The mixture A₆B₄ in a one-dimensional trap, with contact forces

Six bosons A of mass 3 and four bosons B of mass 2 move in ℝ, each with p²/2m + ½mx² (ħ = ω = 1). A pair at distance r has V = 0.25δ(r) for AA, V = 0.25δ(r) for AB and V = 0.25δ(r) for BB. E is the ground-state energy.

Bounds, including those on the pairs' levels, are rounded outwards (lower ones down, upper ones up). The gap and its percentage come from the printed numbers.

The total mass is 18 + 8 = 26. Post's identity makes H − 1/2 a sum of pair terms ½wp² + ½kr² + V, with k = mm′/26 and w = (m + m′)²/(26mm′). For gδ(r) the lowest level is η√(wk), where 2Γ(¾ − η/2)/Γ(¼ − η/2) = −γ and γ = g/(w³k)^¼.
pair | number | k | w | √(wk) | γ | η | level ≥
AA | 15 | 9/26 | 2/13 | 0.2308 | 1.3268 | 0.9696 | 0.2237
AB | 24 | 3/13 | 25/156 | 0.1923 | 1.424 | 0.9893 | 0.1902
BB | 6 | 2/13 | 2/13 | 0.1538 | 1.625 | 1.0263 | 0.1578
So E ≥ 0.5 + 15 × 0.2237 + 24 × 0.1902 + 6 × 0.1578 = 9.3671.

The internal kinetic energy of A₆ and B₄ can be reshared, since any normalized mix of pᵢ − P/N, pⱼ − P′/N′ and two species' relative momentum is conjugate to r, with P and P′ their total momenta. A share s from N bosons of total mass M gives like pairs w = 4s/M, and n unlike pairs √w = Σ√(s(N − 1)²/Mn) + √((M + M′)²/26MM′n). A gives 0.68 (was 9/13) to AA and 0.32 (was 4/13) to AB; B gives 0.67 (was 9/13) to AB and 0.33 (was 4/13) to BB (20 ms to optimize).
pair | w, rounded down | √(wk) | γ | η | level ≥
AA | 0.68 × 2/9 ≥ 0.15111 | 0.2287 | 1.345 | 0.9734 | 0.2226
AB | [√(0.32 × 25/432) + √(0.67 × 3/64) + √(13/1728)]² ≥ 0.16002 | 0.19217 | 1.4257 | 0.98966 | 0.1901
BB | 0.33 × 1/2 ≥ 0.16500 | 0.1593 | 1.542 | 1.0116 | 0.1611
Now E ≥ 0.5 + 15 × 0.2226 + 24 × 0.1901 + 6 × 0.1611 = 9.3680.

From above take exp(−½Σar²), with a = 0.2 for AA, 0.13 for AB and 0.078 for BB. A pair has ⟨r²⟩ = (1/2)R and ⟨δ⟩ = 1/√(πR), where R is its resistance in a network of conductances a. Modes within A have stiffness 6 × 0.2 + 4 × 0.13 = 1.72 and within B have stiffness 6 × 0.13 + 4 × 0.078 = 1.092. Energies are rounded up.
pair | R | (1/4)a(1/m + 1/m′) | (1/4)kR | ⟨V⟩ | all such pairs
AA | 2/1.72 ≈ 1.1628 | 0.0334 | 0.1007 | 0.1309 | 3.9750
AB | (5/6)/1.72 + (3/4)/1.092 + 1/3.120 ≈ 1.492 | 0.0271 | 0.0861 | 0.1155 | 5.4888
BB | 2/1.092 ≈ 1.832 | 0.0195 | 0.0705 | 0.1043 | 1.1658
With the centre of mass, E ≤ 11.1296.

So 9.3680 ≤ E ≤ 11.1296. The gap 1.7616 is 33% of the trial state's Σ|⟨V⟩| = 5.36, and resharing gained little. Gaussians of the unrounded widths overshoot the reshared levels by totals of 0.6223 for AA, 0.9196 for AB and 0.2173 for BB, leaving 0.0024 for the trial state's extra kinetic energy and rounding.

Changing only AB gives:
V for AB | A's share to AB | Post | reshared | upper
−0.25δ(r) | 0.67 | 0.580 | 1.538 | 4.523
0.125δ(r) | 0.25 | 8.531 | 8.546 | 9.681
0.5δ(r) | 0.43 | 10.228 | 10.276 | 13.723